Relaxation rate of a facilitated spin chain with a softened constraint

In equilibrium the sites of an infinite chain independently hold 0 or 1, with probabilities 2/3 and 1/3. Site i is redrawn at rate 1 if at least one of the sets {i − 2, i − 1, i + 1}, {i − 2, i − 1, i + 2}, {i − 2, i + 1, i + 2} and {i − 1, i + 1, i + 2} holds only 1's, and at rate 1/20 otherwise. Bound the generator's gap Δ.

All bounds are rounded outwards (lower ones down, upper ones up). The percentage width comes from the printed bounds, as does the percentage after “at least”, which is rounded down.

Minus the generator is H = Σhᵢ, where hᵢ = g(1 − average over site i), and the rate g depends on the context, which is written with a dot for that site. Comparison with independent sites gives Δ ≥ 1/20.

On 2 free sites (in parentheses) between fixed ones, the nonzero blocks of H are
00(00,01,10,11)00 (and 5 more with this spectrum): [[2,−1,−1,0], [−2,3,0,−1], [−2,0,3,−1], [0,−2,−2,4]]/60, eigenvalues 0, 1/20 (×2), 1/10
00(00,01,10,11)11 (and 3 more with this spectrum): [[2,−1,−1,0], [−2,3,0,−1], [−2,0,22,−20], [0,−2,−40,42]]/60, characteristic polynomial x(20x − 1)(600x² − 660x + 41), eigenvalues 0, 1/20, (33 − √843)/60, (33 + √843)/60
01(00,01,10,11)10 (and 2 more with this spectrum): [[2,−1,−1,0], [−2,22,0,−20], [−2,0,22,−20], [0,−40,−40,80]]/60, characteristic polynomial x(30x − 11)(30x² − 52x + 3), eigenvalues 0, (26 − √586)/30, 11/30, (26 + √586)/30
01(00,01,10,11)11 (and 1 more with this spectrum): [[21,−20,−1,0], [−40,60,0,−20], [−2,0,22,−20], [0,−40,−40,80]]/60, characteristic polynomial x(x − 1)(60x² − 123x + 25), eigenvalues 0, 0.229, 1, 1.82
11(00,01,10,11)11: [[2,−1,−1,0], [−2,3,0,−1], [−2,0,3,−1], [0,−2,−2,4]]/3, eigenvalues 0, 1 (×2), 2

On 3 free sites, the slowest blocks of H are
00(000,001,010,011,100,101,110,111)00: [[3,−1,−1,0,−1,0,0,0], [−2,4,0,−1,0,−1,0,0], [−2,0,4,−1,0,0,−1,0], [0,−2,−2,5,0,0,0,−1], [−2,0,0,0,4,−1,−1,0], [0,−2,0,0,−2,5,0,−1], [0,0,−2,0,−2,0,5,−1], [0,0,0,−2,0,−2,−2,6]]/60, eigenvalues 0, 1/20 (×3), 1/10 (×3), 3/20
00(000,001,010,011,100,101,110,111)01 (and 1 more with this spectrum): [[3,−1,−1,0,−1,0,0,0], [−2,4,0,−1,0,−1,0,0], [−2,0,4,−1,0,0,−1,0], [0,−2,−2,5,0,0,0,−1], [−2,0,0,0,4,−1,−1,0], [0,−2,0,0,−2,5,0,−1], [0,0,−2,0,−2,0,24,−20], [0,0,0,−2,0,−2,−40,44]]/60, characteristic polynomial x(20x − 1)²(10x − 1)²(18000x³ − 22500x² + 3630x − 137), eigenvalues 0, 1/20 (×2), 0.0569, 1/10 (×2), 0.125, …

Upper bounds. A test function Σₓe^(ikx)uₓ gives Δ ≤ f/S, its Dirichlet form over its variance, per site. Below, [w] is 1 where the string w occurs and 0 elsewhere. For u = [000] at k = 0, f sums probability × rate × |change|² over one direction of each move that contributes: 00(1→0)00 16/243 × 1/30 × 9; 00(1→0)01 8/243 × 1/30 × 4; 00(1→0)1 4/81 × 1/30 × 1; 10(1→0)00 8/243 × 1/30 × 4; 10(1→0)01 4/243 × 1/30 × 1; 1(1→0)00 4/81 × 1/30 × 1. S is the Fourier sum of the covariances at all distances, and both come from unrounded values. The best few distinct bounds from each length of string, with k the best multiple of π/2 or π/3 for each u:
u | mean | covariance at distance 0, 1, … | k | S | f | Δ ≤
[0] | 2/3 | 2/9 | 0 | 2/9 | 14/405 | 7/45
[00] | 4/9 | 20/81, 8/81 | 0 | 4/9 | 128/3645 | 32/405
[01] | 2/9 | 14/81, −4/81 | π | 22/81 | 182/3645 | 91/495
[000] | 8/27 | 152/729, 80/729, 32/729 | 0 | 376/729 | 118/3645 | 59/940
[010] | 4/27 | 92/729, −16/729, 8/729 | π | 140/729 | 26/1215 | 39/350
[0000] | 16/81 | 1040/6561, 608/6561, 320/6561, 128/6561 | 0 | 3152/6561 | 224/6561 | 14/197
[00000] | 32/243 | 0.114, 0.0704, 0.0412, 0.0217, … | 0 | 0.3983 | 0.03200 | 0.0804
[000000] | 64/729 | 0.0801, 0.0508, 0.0313, 0.0183, … | 0 | 0.308 | 0.0279 | 0.0906
Optimizing u on 2, 3, 7, 9 sites (2, 4, 64, 256 parameters, 0.5 s) gives Δ ≤ 0.0785, 0.0583, 0.05627, 0.05617 at k = 0.

Lower bounds. Let εₘ be the least nonzero level of m consecutive terms with the worst fixed boundary. Terms more than 2 apart commute, so their products are ≥ 0, and ‖h‖ ≤ 1. Squaring the block and adding its translates, as Knabe did, then gives Δ ≥ (mεₘ − 2²)/(m − 2), which no length below makes positive. More flexibly, a semidefinite program makes Σᵢⱼhᵢhⱼ/(m − |i − j|) − γΣhᵢ/m + Y⊗1 − 1⊗Y ≥ 0 on the block, where Y acts on the excited states of m − 1 terms, within each class of strings that they connect. Over all translates Y cancels and only distant products are missing, so H² ≥ γH and Δ ≥ γ.
m | largest matrix | εₘ ≥ | that boundary | unknowns in Y | γ | seconds
3 | 8 | 1/20 | 00…00 | 96 | fails (≈ −0.22) | 0.04
4 | 16 | 1/20 | 00…00 | 448 | 0.0368 | 0.2
5 | 32 | 1/20 | 00…00 | 1920 | 0.05544 | 3
6 | 64 | 1/20 | 00…00 | 7936 | 0.05596 | 81
7 | 128 | 0.049999 | 00…00 | – | not run | 0.1
8 | 256 | 0.049999 | 00…00 | – | not run | 0.7

What mattered at m = 5. Each version of that inequality is limited by a worst block state (uncertified), whose products at distance 0, 1, … add up to about the best γ, in units of its energy. With Y = 0 it has 35, 11, 9, 11, 35% (100% in all before rounding) of its energy on successive terms, whereas Y forces equal shares.
version | % of its energy in the leading contexts | products by distance | γ
Y = 0 | 01·11: 15, 11·10: 15, 00·10: 13, 01·00: 13, the rest: 43 (100% in all before rounding) | 0.478, −0.170, −0.389, 0.032, 0.0003 | none
no products beyond distance 2 | 01·11: 13, 11·10: 13, 10·11: 9, 11·01: 9, the rest: 56 | 0.517, −0.219, −0.342 | none
full | 00·00: 34, 00·10: 13, 01·00: 13, 00·01: 11, the rest: 29 | 0.0702, −0.0094, −0.0093, 0.0030, 0.0009 | 0.05544

So 0.05596 ≤ Δ ≤ 0.05617, a width of 0.37% of the upper bound. The level ε₈ ≤ 0.050001, with 50, ≈0, ≈0, ≈0, ≈0, ≈0, ≈0, 50% of its energy on successive terms (averaged over its degenerate states), lies at least 10% below Δ: the ends put it inside the bulk gap.